Moment hierarchy for a compass-type model on the rhombus-decorated honeycomb lattice, K = (1, 1)

Spins 1/2 with Pauli matrices σ = (X, Y, Z) sit on the infinite honeycomb lattice with every bond replaced by two paths of two bonds. Its 2D cell has eight sites (A1, A2, B1 to B6), and B1(0,1) is B1 shifted by (0,1) cells. Each cell's twelve bonds form two symmetry classes:
class 1, K₁ = 1: x-bonds A1–B2, A1–B3, A1–B4; z-bonds A2–B1(0,1), A2–B5, A2–B6 (making three-arm stars)
class 2, K₂ = 1: y-bonds A1–B1, A1–B5, A1–B6(−1,0), A2–B2, A2–B3(1,0), A2–B4(0,1) (making three-arm stars)
H = Σ K σᵞᵢσᵞⱼ counts each bond once. Here γ is the bond's own axis. Bound the ground-state energy per site, e.

Bounds and proved ranges are rounded outwards (lower ends down, upper ends up). Gaps and percentages come from the printed numbers.

Let k₁, k₂ be the means of ⟨σᵞσᵞ⟩ over each class. Then e = 0.75 k₁ + 0.75 k₂. A symmetry that permutes the bonds' axes permutes X, Y and Z with them, by a rotation that includes time reversal if the permutation is odd. Squares give a first bound. Products are symmetrized, so that anticommuting strings cancel, and a string outside H is bounded by ±1.
Call A1 site 0 and B2, B3, B4, B1, B5, B6(−1,0) sites 1 to 6, with T₁ = X₀X₁+X₀X₂+X₀X₃ and T₂ = Y₀Y₄+Y₀Y₅+Y₀Y₆. For V = 4.2 + T₁ + T₂,
  0 ≤ V² = 17.64 + 8.4 T₁ + 8.4 T₂ + T₁² + 2T₁T₂ + T₂².
On average T₁ = 3k₁, T₂ = 3k₂, T₁² ≤ 9, T₁T₂ = 0 and T₂² ≤ 9, so 25.2 k₁ + 25.2 k₂ ≥ −35.64.
Multiplying by 0.02976 gives e ≥ −1.06065 + R, with the remainder R = 0.00005 k₁ + 0.00005 k₂ (rounded away from zero). Since k₁ ≥ −1 and k₂ ≥ −1, R ≥ −0.0001. So e ≥ −1.0608.

Any state bounds e from above. These repeat a unit along the given cell vectors, perhaps with commuting or disjoint gates on top, so that interval arithmetic can evaluate them on the infinite lattice.
optimized unit | repeated by | e ≤
eight unentangled spins | (1,0) (0,1) | −0.75 + 10⁻⁶
eight spins with 12 commuting gates exp(−iθSᶻSᶻ), one a bond, in local axes | (1,0) (0,1) | −0.8471
one 16-site cluster | (1,0) (1,−2) | −0.8468
one 16-site cluster joined by three 4-site gates | (1,0) (1,−2) | −0.8583

The matrix ⟨P†Q⟩ over any list of operators is positive semidefinite in every state. A ground state averaged over symmetries keeps its energy, so entries can be equated under translations and 12 point operations, and many vanish or coincide by spin symmetries and time reversal. Optimizing over the remaining entries, or moments, is a semidefinite program, whose dual certificate is verified in interval arithmetic. Lists are centred on A1 and B1, with 1 included, and reach is the sum of an operator's sites' distances from the centre, in bonds. For example, with A1, B2, B1, B3 as sites 0 to 3, the matrix's real part includes
P \ Q | X₀ | X₁ | X₃ | iZ₀Y₂
X₀ | 1 | k₁ | k₁ | k₂
X₁ | k₁ | 1 | ⟨X₁X₃⟩ | 0
X₃ | k₁ | ⟨X₁X₃⟩ | 1 | 0
iZ₀Y₂ | k₂ | 0 | 0 | 1

rung | operators added (how many at each centre) | moments | e ≥ | relative gap to −0.8583 | uncertified k₁, k₂ | seconds
1 | X, Y, Z to reach 1 (21+9); H's own bond strings to reach 1 (6+2) | 4 | −1.0607 | 24% | −0.71, −0.71 | <0.1
2 | X, Y, Z to reach 8 (309+342); H's own bond strings to reach 15 (144+144) | 315 | −1.0607 | 24% | −0.71, −0.71 | 0.6
3 | other Pauli strings on bonds to reach 15 (1152+1152) | 322 | −0.9487 | 11% | −0.63, −0.63 | 0.6
4 | products of spins two steps apart to reach 10 (1566+1476) | 869 | −0.9115 | 6.2% | −0.61, −0.61 | 2
5 | three-spin products to reach 11 (2268+2700) | 1299 | −0.8887 | 3.5% | −0.59, −0.59 | 5
6 | products of spins two steps apart to reach 14 (2808+2790); three-spin products to reach 21 (9639+9828) | 2285 | −0.8885 | 3.5% | −0.59, −0.59 | 32
Three-spin products live on connected triples.

Starting from rung 5's −0.8887, each group of operators is either dropped or extended by one shell, and the extensions' gains were used to choose rung 6:
operators | e ≥ if dropped | next reach (how many) | moments | e ≥ if extended
X, Y, Z | −0.8900 | not run | – | –
H's own bond strings | −0.8904 | not run | – | –
other Pauli strings on bonds | −0.8912 | not run | – | –
products of spins two steps apart | −0.8979 | 12 (2214+2070) | 1421 | −0.8886
three-spin products | −0.9115 | 12 (3564+3132) | 1385 | −0.8886
Dropping three-spin products costs most, 0.0228 or 75% of that rung's gap. Adding other Pauli strings on bonds gained 0.112 at first, but only 0.0025 of that is lost by dropping them now.

Rung 6 raises the −1.0608 worked out above to −0.8885, with a separate certificate that isn't printed. So −0.8885 ≤ e ≤ −0.8583, which is 0.1083 to 0.1385 below the unentangled state's −0.75. Diagonalizing 16 sites with periods (1,0) (1,−2) gives an uncertified −0.8769. Minimizing and maximizing a mean under rung 5 and e ≤ −0.8583 bounds it too.
symmetry-averaged mean | rung 6, uncertified | best trial state | proved range
k₁ | −0.592 | −0.347 | −0.895 to −0.249
k₂ | −0.592 | −0.798 | −0.895 to −0.249

At other values of K₂, rung 5 and a state with commuting gates, its repeating unit and angles chosen afresh for each row, give these bounds, beside the rung's uncertified means:
K₂ | e ≥ | e ≤ | relative gap | k₁ | k₂
0.25 | −0.7560 | −0.7558 | 0.026% | −0.99 | −0.06
0.5 | −0.7748 | −0.7736 | 0.16% | −0.96 | −0.14
0.75 | −0.8117 | −0.8037 | 1.0% | −0.88 | −0.27
1.25 | −1.0282 | −1.0141 | 1.4% | −0.31 | −0.85
1.5 | −1.1950 | −1.1884 | 0.56% | −0.21 | −0.92
2 | −1.5496 | −1.5472 | 0.16% | −0.14 | −0.96